Building the Kantorovich potential of six electrons on 8 sites of a face-centred cubic lattice

A finite lattice model has six electrons, at most two per site. With coordinates in units of 1/√2, the sites are A (3,0,0), B (3,2,0), C (3,1,1), D (0,2,1), E (2,2,1), F (2,1,2), G (1,2,2), H (2,2,3). The softened Coulomb pair energy 120/√(r² + 1) is rounded to w = 85, 69, 60, 54, 49, 45, 42 at squared distances r² = 1, 2, 3, 4, 5, 6, 7. A pair on one site has w = 120. The mean occupations are ρ = A 0.9, B 0.8, C 0.6, D 1.2, E 0.7, F 0.6, G 0.7, H 0.5. A plan is a mixture of configurations (lists of occupied sites) with these means, and V is the least mean repulsion of any plan. No quantum state with these occupations has less.

The pair energies are
    A   B   C   D   E   F   G   H
A 120  69  85  42  60  60  45  42
B     120  85  49  85  60  54  49
C         120  49  85  85  60  60
D             120  69  60  85  54
E                 120  85  85  69
F                     120  85  85
G                         120  85
H                             120

Given any potential u on the sites, call a configuration's repulsion minus its sum of u its net energy. If c is the lowest of the 784 net energies, averaging gives V ≥ c + Σ u_i ρ_i. Start from the potential of ρ less the one unit of charge nearest the site (its own first), rounded: u = A 279, B 313, C 352, D 301, E 375, F 353, G 349, H 294. The lowest are ABDEFG, ABDEFH, with c = 993 − 279 − 313 − 301 − 375 − 353 − 349 = −977, so V ≥ −977 + 1939.5 = 962.5.

If every lowest configuration has at most k electrons in a set S, but ρ(S) > k, raising u on S by δ gains δ(ρ(S) − k), until a fuller configuration ties. Each step scans many sets for an S with a large gain. It lists the configurations that are lowest, then one that ties with them soonest and its present net energy.
1. S = D has ρ = 1.2 but gets 1 from ABDEFG, ABDEFH. ACDDEH has 2 there, at 949 − 279 − 352 − 301 − 301 − 375 − 294 = −953, so δ = 24. Now u = (279, 313, 352, 325, 375, 353, 349, 294), c = −1001, V ≥ 967.3.
2. S = BCE has ρ = 2.1 but gets 2 from ABDEFG, ABDEFH, ACDDEH. BCDDEH has 3 there, at 995 − 313 − 352 − 325 − 325 − 375 − 294 = −989, so δ = 12. Now u = (279, 325, 364, 325, 387, 353, 349, 294), c = −1025, V ≥ 968.5.
3. S = CFGH has ρ = 2.4 but gets 2 from ABDEFG, ABDEFH, ACDDEH, BCDDEH. ABCDGH has 3 there, at 913 − 279 − 325 − 364 − 325 − 349 − 294 = −1023, so δ = 2. Now u = (279, 325, 366, 325, 387, 355, 351, 296), c = −1029, V ≥ 969.3.
4. S = CF has ρ = 1.2 but gets 1 from ABCDGH, ABDEFG, ABDEFH, ACDDEH, ACDEGH, BCDDEH. ABCDFG has 2 there, at 973 − 279 − 325 − 366 − 325 − 355 − 351 = −1028, so δ = 1. Now u = (279, 325, 367, 325, 387, 356, 351, 296), c = −1030, V ≥ 969.5.

The lowest configurations can now be mixed into ρ, and such a plan attains the bound:
probability | configuration | repulsion | sum of u
0.3 | ABDEFG | 993 | 2023
0.2 | ABCDGH | 913 | 1943
0.2 | ACDDEH | 949 | 1979
0.1 | ABCDFG | 973 | 2003
0.1 | ABDEFH | 938 | 1968
0.1 | BCDEFG | 1081 | 2111
Hence V = 0.3·993 + 0.2·913 + 0.2·949 + 0.1·973 + 0.1·938 + 0.1·1081 = 969.5, which is 335.56 below the mean field, ½Σ_ij w_ij ρ_i ρ_j = 1305.06. Relative to that 335.56, the gap was 2.1% initially, 0.66% after step 1, 0.30% after step 2 and 0.060% after step 3.

Other starting points would have given:
trial potential | u, rounded | lowest | V ≥ | gap
zero | 0, 0, 0, 0, 0, 0, 0, 0 | AABDDH, AABDHH | 885 | 25%
the Hartree potential Σ_j w_ij ρ_j | 395, 426, 458, 421, 485, 459, 459, 397 | ABDEFG | 959 | 3.1%
the Fermi–Amaldi potential, 5/6 of Σ_j w_ij ρ_j | 329, 355, 382, 351, 404, 382, 382, 331 | ABCDGH | 958.4 | 3.3%